H₅⁴⁺ as a regular pentagon, lowest π state: a lower bound from the local energy of a combination of Slater functions

An electron moves around these fixed nuclei, with positions (x, y, z) in bohr:
  1: charge 1 at (1.36, 0, 0)
  2: charge 1 at (0.42, 1.29, 0)
  3: charge 1 at (−1.1, 0.8, 0)
  4: charge 1 at (−1.1, −0.8, 0)
  5: charge 1 at (0.42, −1.29, 0)
E is the lowest level that is odd in z. In atomic units, without the constant repulsion between the nuclei, H = −∇²/2 + V, where V is the sum over the nuclei of −(charge)/(distance from the nucleus). The lowest such state is χ = z times a positive function, as it has no nodes beyond those that its symmetry forces. Since ∇²χ = 0, ∇²(χf) = χΔf, where Δf = ∇²f + 2∇χ·∇f/χ.
A variational calculation with many Gaussians gives E ≈ −1.6854 (computed). The task is to prove a lower bound without a basis set.

Terms that are alike share a coefficient, and are written as sums:
  Σ is over all the nuclei
  Σ_K is over the pairs (1, 2), (1, 5), (2, 3), (3, 4) and (4, 5), 1.6 apart
Inside a sum, a is the electron's distance from the first nucleus and b from the second. So |∇a| = 1 and Δa = 4/a, and c = ∇a·∇b is the cosine of the angle between the directions to the two nuclei. Also r² = x² + y² + z².

For a positive function P, which may have cusps but no kink across a surface, the local energy of φ = χP is
  W = Hφ/φ = V − ΔP/(2P).
For any state ψ of this symmetry, integration by parts gives ⟨ψ|H − W|ψ⟩ = ∫|∇ψ − ψ∇φ/φ|²/2 ≥ 0, so E ≥ inf W (Barta's inequality). If P is a linear combination of fixed functions, W ≥ a given bound is one linear constraint on the coefficients for each point, so the best bound comes from linear programs, and needs no integrals. Only a few constraints are active. Adding a multiple of f to P changes W at the rate ((V − W)f − Δf/2)/P. The sum of these rates, weighted by the active constraints' Lagrange multipliers, is the rate at which the best bound starts to change, so it gives the coefficient's sign. The exception is an f that outgrows P far away, as a negative coefficient would then make P negative. Limits are for ε → 0⁺. Where W diverges, the constraint is that its leading coefficient is not negative, and the rates are those of that coefficient. The rates use the printed coefficients. Multipliers and optimized values are only computed. The multipliers add up to 1, apart from those where W diverges, and negligible ones are left out. “Proved” means that P > 0 and W ≥ the bound were verified for all configurations by interval arithmetic on boxes, with 1/r as a coordinate far away, and with each pole bounded through its coefficient. Proved bounds are rounded down, and the gaps and their percentages come from the bounds and E as printed.

Far away, W tends to −k²/2 if P falls off as exp(−kr), so the bound can only approach E if k ≤ √(−2E) ≈ 1.84. Start with equal orbitals on all the nuclei, P = Σ(exp(−1.6a)). At a nucleus, W has a pole with coefficient 3.2/P minus the charge. For one nucleus of each kind:
  nucleus 1: P ≈ 1.187, coefficient 1.696
No pole is negative, and E ≥ −2.61 is proved, which leaves a gap of 0.92 to the computed E. W is lowest at (0, 0, 0), 1.4 from nuclei 1, 2, 3, 4 and 5, which is constraint (1).

Each new term comes from a scan of simple ones, with exponents and constants sized from the variational calculation. Every candidate in turn is added, with all the coefficients roughly optimized, and is set aside if that fails or makes them very large. One of the rest is picked by how close its bound comes to the computed E, with a penalty for a long formula. The other candidates shown are sampled afterwards, favouring those that gain, but leaving out any that beat it or nearly tie. Pairs of the candidates shown are tried too, though some may be skipped. A pair is kept only if it looks clearly better than those tried that include the term picked and have no tiny coefficient. The search also tries dropping a term that it added earlier. These tries are reported only when they are adopted.

Round 1. About 40 candidates are tried for a term βf, including these:
  f = Σ_K(b² exp(−1.6a) + a² exp(−1.6b)), Δf = Σ_K((10 − 6.4b²/a + 2.56b² − 6.4bc) exp(−1.6a) + (10 − 6.4a²/b + 2.56a² − 6.4ac) exp(−1.6b)). It outgrows P far away, so β ≥ 0.
  f = Σ_K(ab exp(−1.5a − 1.5b)), Δf = Σ_K((4a/b + 4b/a − 9a − 9b + 2c + 4.5ab − 3ac − 3bc + 4.5abc) exp(−1.5a − 1.5b)).
  f = Σ_K((a + b) exp(−0.8a − 0.8b)), Δf = Σ_K((4/a − 3.2(a + b)/a + 4/b − 3.2(a + b)/b − 3.2(1 + c) + 1.28(1 + c)(a + b)) exp(−0.8a − 0.8b)). It outgrows P far away, so β ≥ 0.
  f = Σ_K(b exp(−1.6a) + a exp(−1.6b)), Δf = Σ_K((4/b − 6.4b/a + 2.56b − 3.2c) exp(−1.6a) + (4/a − 6.4a/b + 2.56a − 3.2c) exp(−1.6b)). It outgrows P far away, so β ≥ 0.
  f = exp(−3√(3 + r²)), Δf = (9r²/(3 + r²) + 3r²/((3 + r²)√(3 + r²)) − 15/√(3 + r²)) exp(−3√(3 + r²)).
  f = Σ_K((a − b)² exp(−0.8a − 0.8b)), Δf = Σ_K((8(a − b)/a − 3.2(a − b)²/a − 8(a − b)/b − 3.2(a − b)²/b + 4(1 − c) + 1.28(1 + c)(a − b)²) exp(−0.8a − 0.8b)).
  f = Σ(a exp(−4a)), Δf = Σ((4/a − 24 + 16a) exp(−4a)).
With all the coefficients optimized again:
  f | rate at (1) | best β | bound
  Σ_K(b² exp(−1.6a) + a² exp(−1.6b)) | −7.3 | no gain (meaning under about 1% of what is left to gain)
  Σ_K(ab exp(−1.5a − 1.5b)) | 0.26 | 3.3 | −2.15
  Σ_K((a + b) exp(−0.8a − 0.8b)) | 0.35 | 0.93 | −2.51
  Σ_K(b exp(−1.6a) + a exp(−1.6b)) | −2.0 | no gain
  exp(−3√(3 + r²)) | 0.032 | 53 | −2.04
  Σ_K((a − b)² exp(−0.8a − 0.8b)) | −1.4 | −0.46 | −1.97
  Σ(a exp(−4a)) | −0.069 | −2.7 | −2.39
Keep Σ_K((a − b)² exp(−0.8a − 0.8b)), so that P = Σ(exp(−1.6a)) + β Σ_K((a − b)² exp(−0.8a − 0.8b)).
With β = −0.457, E ≥ −1.98 is proved, which leaves a gap of 0.29.
At the optimum, the active constraints are:
  (1) (0, 0, 0), 1.4 from nuclei 1, 2, 3, 4 and 5: multiplier 0.98
  (2) (0.39, 1.18, 0), 0.11 from nucleus 2: multiplier 0.02

Round 2. About 35 candidates are tried for a term γf, including these:
  f = Σ_K(b² exp(−1.6a) + a² exp(−1.6b)). It outgrows P far away, so γ ≥ 0.
  f = Σ_K(ab exp(−0.8a − 0.8b)), Δf = Σ_K((4a/b + 4b/a − 1.6a(3 + c) − 1.6b(3 + c) + 2c + 1.28ab(1 + c)) exp(−0.8a − 0.8b)). It outgrows P far away, so γ ≥ 0.
  f = Σ(a exp(−1.6a)), Δf = Σ((4/a − 9.6 + 2.56a) exp(−1.6a)). It outgrows P far away, so γ ≥ 0.
  f = exp(−1.6√(3 + r²)), Δf = (2.56r²/(3 + r²) + 1.6r²/((3 + r²)√(3 + r²)) − 8/√(3 + r²)) exp(−1.6√(3 + r²)).
Two more from the sample are left out, because their weighted sums of rates are unreliable.
With all the coefficients optimized again:
  f | rates at (1), (2) | weighted sum | best γ | bound
  Σ_K(b² exp(−1.6a) + a² exp(−1.6b)) | −9.6, 87 | −7.7 | no gain
  Σ_K(ab exp(−0.8a − 0.8b)) | −1.8, −32 | −2.4 | no gain
  Σ(a exp(−1.6a)) | −0.73, −28 | −1.3 | no gain
  exp(−1.6√(3 + r²)) | 0.066, −0.48 | 0.055 | 5.4 | −1.817
Keep exp(−1.6√(3 + r²)), so that P = Σ(exp(−1.6a)) + β Σ_K((a − b)² exp(−0.8a − 0.8b)) + γ exp(−1.6√(3 + r²)).
With γ = 5.4 and β = −0.378, E ≥ −1.818 is proved, which leaves a gap of 0.13.
At the optimum, the active constraints are:
  (1) (0.1, 0.2, 0), 1.1 from nucleus 2: multiplier 0.66
  (2) (0.27, 0.83, 0), 0.48 from nucleus 2: multiplier 0.34

Round 3. About 35 candidates are tried for a term δf, including these:
  f = Σ(exp(−3a)), Δf = Σ((9 − 12/a) exp(−3a)).
  f = Σ(a exp(−3a)), Δf = Σ((4/a − 18 + 9a) exp(−3a)).
  f = Σ(a exp(−4a)).
  f = Σ_K(exp(−1.5a − 1.5b)), Δf = Σ_K((−6/a − 6/b + 4.5 + 4.5c) exp(−1.5a − 1.5b)).
  f = exp(−1.6√(10 + r²)), Δf = (2.56r²/(10 + r²) + 1.6r²/((10 + r²)√(10 + r²)) − 8/√(10 + r²)) exp(−1.6√(10 + r²)).
  f = Σ_K((a + b)² exp(−0.8a − 0.8b)), Δf = Σ_K((8(a + b)/a − 3.2(a + b)²/a + 8(a + b)/b − 3.2(a + b)²/b + 4(1 + c) − 6.4(1 + c)(a + b) + 1.28(1 + c)(a + b)²) exp(−0.8a − 0.8b)). It outgrows P far away, so δ ≥ 0.
With all the coefficients optimized again:
  f | rates at (1), (2) | weighted sum | best δ | bound
  Σ(exp(−3a)) | −0.17, 1.4 | 0.36 | 0.22 | −1.788
  Σ(a exp(−3a)) | −0.086, 0.28 | 0.038 | 0.088 | −1.816
  Σ(a exp(−4a)) | −0.062, 0.42 | 0.10 | 0.086 | −1.809
  Σ_K(exp(−1.5a − 1.5b)) | −0.011, 0.59 | 0.19 | 0.80 | −1.772
  exp(−1.6√(10 + r²)) | −0.0044, −0.0097 | −0.0062 | −11 | −1.747
  Σ_K((a + b)² exp(−0.8a − 0.8b)) | −6.4, −12 | −8.3 | no gain
Keep exp(−1.6√(10 + r²)), so that P = Σ(exp(−1.6a)) + β Σ_K((a − b)² exp(−0.8a − 0.8b)) + γ exp(−1.6√(3 + r²)) + δ exp(−1.6√(10 + r²)).
With δ = −11, γ = 6.1 and β = −0.38, E ≥ −1.749 is proved, which leaves a gap of 0.064.

Round 4. So far k = 1.6. Try other values in P = Σ(exp(−ka)) + β Σ_K((a − b)² exp(−0.5ka − 0.5kb)) + γ exp(−k√(3 + r²)) + δ exp(−k√(10 + r²)), optimizing the coefficients for each:
  k = 1.3: −2.082
  k = 1.4: −1.968
  k = 1.5: −1.856
  k = 1.6: −1.748
  k = 1.7: −1.731
  k = 1.8: −1.738
Keep k = 1.7, so that P = Σ(exp(−1.7a)) + β Σ_K((a − b)² exp(−0.85a − 0.85b)) + γ exp(−1.7√(3 + r²)) + δ exp(−1.7√(10 + r²)).
With δ = −8, γ = 10 and β = −0.34, E ≥ −1.732 is proved, which leaves a gap of 0.047.
At the optimum, the active constraints are:
  (1) (0.4, 1.3, 1.4), 1.4 from nucleus 2: multiplier 0.88
  (2) (0.21, 0.65, 0), 0.67 from nucleus 2: multiplier 0.12

Round 5. About 35 candidates are tried for a term ηf, including these:
  f = Σ_K(exp(−1.7a − 0.85b) + exp(−0.85a − 1.7b)), Δf = Σ_K((−6.8/a − 3.4/b + 0.7225(5 + 4c)) exp(−1.7a − 0.85b) + (−3.4/a − 6.8/b + 0.7225(5 + 4c)) exp(−0.85a − 1.7b)).
  f = r² exp(−1.7√(10 + r²)), Δf = (10 + 2.89r⁴/(10 + r²) + 1.7r⁴/((10 + r²)√(10 + r²)) − 15.3r²/√(10 + r²)) exp(−1.7√(10 + r²)). It outgrows P far away, so η ≥ 0.
  f = r² exp(−1.7√(3 + r²)), Δf = (10 + 2.89r⁴/(3 + r²) + 1.7r⁴/((3 + r²)√(3 + r²)) − 15.3r²/√(3 + r²)) exp(−1.7√(3 + r²)). It outgrows P far away, so η ≥ 0.
  f = Σ_K((a − b) exp(−1.7a) + (b − a) exp(−1.7b)), Δf = Σ_K((4/a − 6.8(a − b)/a − 4/b + 3.4(c − 1) + 2.89(a − b)) exp(−1.7a) + (−4/a + 4/b − 6.8(b − a)/b + 3.4(c − 1) + 2.89(b − a)) exp(−1.7b)).
With all the coefficients optimized again:
  f | rates at (1), (2) | weighted sum | best η | bound
  Σ_K(exp(−1.7a − 0.85b) + exp(−0.85a − 1.7b)) | −0.106, 0.582 | −0.023 | −0.052 | −1.730
  r² exp(−1.7√(10 + r²)) | −0.0092, −0.022 | −0.011 | no gain
  r² exp(−1.7√(3 + r²)) | 0.0046, −0.20 | −0.020 | no gain
  Σ_K((a − b) exp(−1.7a) + (b − a) exp(−1.7b)) | 0.11, 0.71 | 0.18 | 0.15 | −1.708
Keep Σ_K((a − b) exp(−1.7a) + (b − a) exp(−1.7b)), so that P = Σ(exp(−1.7a)) + β Σ_K((a − b)² exp(−0.85a − 0.85b)) + γ exp(−1.7√(3 + r²)) + δ exp(−1.7√(10 + r²)) + η Σ_K((a − b) exp(−1.7a) + (b − a) exp(−1.7b)).
With η = 0.15, δ = −5, γ = 11.3 and β = −0.063, E ≥ −1.709 is proved, which leaves a gap of 0.024.

So far, P = Σ(exp(−1.7a)) − 0.063 Σ_K((a − b)² exp(−0.85a − 0.85b)) + 11.3 exp(−1.7√(3 + r²)) − 5 exp(−1.7√(10 + r²)) + 0.15 Σ_K((a − b) exp(−1.7a) + (b − a) exp(−1.7b))
gives E ≥ −1.709. The gap is 1.4% of the binding energy, −E.

The search went further. Those steps are left out, as each gained little or was not proved, but they did lead to a better bound. The best one proved is E ≥ −1.707, which leaves a gap of 0.022, and comes from
  P = Σ(exp(−1.7a)) − 0.046 Σ_K((a − b)² exp(−0.85a − 0.85b)) + 11 exp(−1.7√(3 + r²)) − 6 exp(−1.7√(10 + r²)) + 0.16 Σ_K((a − b) exp(−1.7a) + (b − a) exp(−1.7b)) − 0.07 Σ(a exp(−3a)).